Exactly solvable pieces for the spin-1/2 Heisenberg model on the J₁–J₂ pyrochlore lattice, J = (−1, 3/4)

Spins 1/2 sit on the infinite J₁–J₂ pyrochlore lattice. Its 3D cell has four sites (A1 to A4), and A2(0,0,1) is A2 shifted by (0,0,1) cells. Each cell's 36 bonds form two symmetry classes:
class 1, J₁ = −1: A1–A2, A1–A2(0,0,1), A1–A3, A1–A3(1,0,0), A1–A4, A1–A4(0,1,0), A2–A3(1,0,0), A2–A3(0,0,−1), A2–A4(0,1,0), A2–A4(0,0,−1), A3–A4, A3–A4(−1,1,0) (first neighbours, making a connected net)
class 2, J₂ = 3/4: A1–A2(−1,0,0), A1–A2(0,−1,0), A1–A2(1,0,1), A1–A2(0,1,1), A1–A3(0,1,0), A1–A3(0,0,−1), A1–A3(1,−1,0), A1–A3(1,0,1), A1–A4(1,0,0), A1–A4(0,0,−1), A1–A4(−1,1,0), A1–A4(0,1,1), A2–A3, A2–A3(0,1,0), A2–A3(1,0,−1), A2–A3(1,−1,−1), A2–A4, A2–A4(1,0,0), A2–A4(0,1,−1), A2–A4(−1,1,−1), A3–A4(−1,0,0), A3–A4(0,1,0), A3–A4(−1,0,−1), A3–A4(0,1,1) (second neighbours, making a connected net)
H = Σ J Sᵢ·Sⱼ counts each bond once, with ħ = 1. Bound the ground-state energy per site, e.

Decimal bounds are rounded outwards (lower ones down, upper ones up). Gaps and percentages come from the printed numbers.

Let cₖ be the mean of ⟨S·S⟩ over class k. The classes have 3 and 6 bonds per site, so e = −3c₁ + (9/2)c₂. An operator inequality on a small piece, averaged over its symmetry copies, constrains c₁ and c₂ in any state. Minimizing e under such constraints gives a lower bound. A piece's sites are numbered as listed, and a sum of spins shares its letter with its quantum number.

Single bonds allow −3/4 ≤ c₁, c₂ ≤ 1/4, so e ≥ −33/8, with the optimum c = (1/4, −3/4).

Stars.
(a) On the twelve-arm star {A1, A2(−1,0,0), A2(0,−1,0), A3(0,1,0), A3(0,0,−1), A4(1,0,0), A4(0,0,−1), A2(1,0,1), A2(0,1,1), A3(1,−1,0), A3(1,0,1), A4(−1,1,0), A4(0,1,1)}, K = S₂+…+S₁₃ and T = S₁+K give S₁·K = (1/2)T(T+1) − (1/2)K(K+1) − 3/8, with minimum −7/2 at (K, T) = (6, 11/2) (next −3 at (5, 9/2), then −5/2 at (4, 7/2)). Its twelve bonds of class 2 give 12c₂ ≥ −7/2, which the last optimum's −9 violates.
By c₁ ≤ 1/4 and (a), e = 3(−c₁) + (3/8)(12c₂) ≥ −3/4 − 21/16 = −33/16, now at c = (1/4, −7/24).

Simplices.
(b) On the triangle {A1, A2(−1,0,0), A3(0,0,−1)}, T = S₁+S₂+S₃ gives S₁·S₂ + S₁·S₃ + S₂·S₃ = (1/2)T(T+1) − 9/8, with minimum −3/4 at T = 1/2 (next 3/4 at 3/2). Its three bonds of class 2 give 3c₂ ≥ −3/4, which the last optimum's −7/8 violates.
By c₁ ≤ 1/4 and (b), e = 3(−c₁) + (3/2)(3c₂) ≥ −3/4 − 9/8 = −15/8, now at c = (1/4, −1/4).

Complete multipartite pieces.
(c) On the square {A1, A2, A3(0,1,0), A4(1,0,0)} (opposite corners first), K = S₁+S₂, L = S₃+S₄ and T = K+L give K·L = (1/2)T(T+1) − (1/2)L(L+1) − (1/2)K(K+1), with minimum −2 at (K, L, T) = (1, 1, 0) (next −1 at (1, 1, 1)). Its four bonds of class 2 give 4c₂ ≥ −2, which the last optimum's −1 satisfies.
They gain nothing, as c = (1/4, −1/4) still satisfies all 15 inequalities kept for these pieces. The others aren't listed here.

Pieces with weighted inner bonds.
(d) On the triangle {A1, A2, A3}, K = S₂+S₃ and T = S₁+K give −2S₁·K + S₂·S₃ = −T(T+1) + (3/2)K(K+1), with minimum −3/4 at (K, T) = (0, 1/2) and (1, 3/2) (next 9/4 at (1, 1/2)). Its bonds 1–2, 1–3 (class 1) and 2–3 (class 2), counted with their weights, give −4c₁ + c₂ ≥ −3/4, which the last optimum's −5/4 violates.
By (b) and (d), e = (5/4)(3c₂) + (3/4)(−4c₁ + c₂) ≥ −15/16 − 9/16 = −3/2, now at c = (1/8, −1/4).

Trial states give upper bounds.
Point the spins in a plane, with A1 at 0°, A2 at 0°, A3 at 90°, A4 at 90°, and turn them by 165°, 165° and 0° per cell along the three axes. Then c₁ = (1/12)cos 0° + (1/12)cos 90° + (1/12)cos 105° and c₂ = (1/12)cos 90° + (1/12)cos 105° + (1/12)cos 165°, so e ≤ −0.6445.
Put the whole cell up, reversing with each step along the first or second axis. Then 4 of 12 and 16 of 24 bonds are antiparallel, so c = (1/12, −1/12) and e ≤ −5/8 = −0.625.
On each antiparallel bond of class 2, with i up and j down, now apply exp(−2iθ SˣᵢSʸⱼ), and write s = sin θ, u = cos θ. These gates commute, and a partner of spin S shortens a site's mean spin by u^(2S). Summing 2S over a site's partners gives m = 8. With g = uᵐ⁻¹, a gated bond's ⟨S·S⟩ is multiplied by gᵢgⱼ + s(gᵢ + gⱼ), and any other's by u^(2S) for each partner that its ends don't share:
  c₁ = (1/8)u¹² − (1/24)u¹⁶
  c₂ = −(1/12)u¹⁴ − (1/3)su⁷
At s = 0.16, c ≈ (0.073128, −0.118205) and e ≤ −0.7513.

Each row keeps the pieces above it, except in the last column. Gaps run from the exact fractions above to the −0.7513 of the gated state, relative to its magnitude.
pieces added | inequalities kept for these pieces (the strongest for each left side) | e ≥ | gap | e ≥ from these and single bonds
single bonds | 4 | −4.1250 | 449% | −4.1250
stars | 4 | −2.0625 | 175% | −2.0625
simplices | 4 | −1.8750 | 150% | −1.8750
complete multipartite pieces | 15 | −1.8750 | 150% | −3.0000
pieces with weighted inner bonds | 175 | −1.5000 | 99.7% | −1.7679
The last column also rests on:
  c₁ + 5c₂ ≥ −3/2, from weights 2 (3–4) and 1 (1–3, 1–4, 2–3, 2–4) on the braced square {A4, A3(0,0,−1), A1, A2(−1,0,0)}
  for complete multipartite pieces, e = 3(−c₁) + (9/8)(4c₂) ≥ −3/4 − 9/4 = −3
  for pieces with weighted inner bonds, e = (13/14)(−4c₁ + c₂) + (5/7)(c₁ + 5c₂) ≥ −39/56 − 15/14 = −99/56
Of the inequalities kept in all rows together, 193 aren't printed above, as no bound in the table needs them.

So −1.5000 ≤ e ≤ −0.7513. The gated state leaves slack 0.3954 in (b) and 0.3393 in (d). Multiplied by 5/4 and 3/4, that is 66% and 34% of the gap of 0.7487. With e ≤ −0.7513, single bonds and the lettered inequalities force −0.125 ≤ c₁ ≤ 0.175; −0.250 ≤ c₂ ≤ −0.050.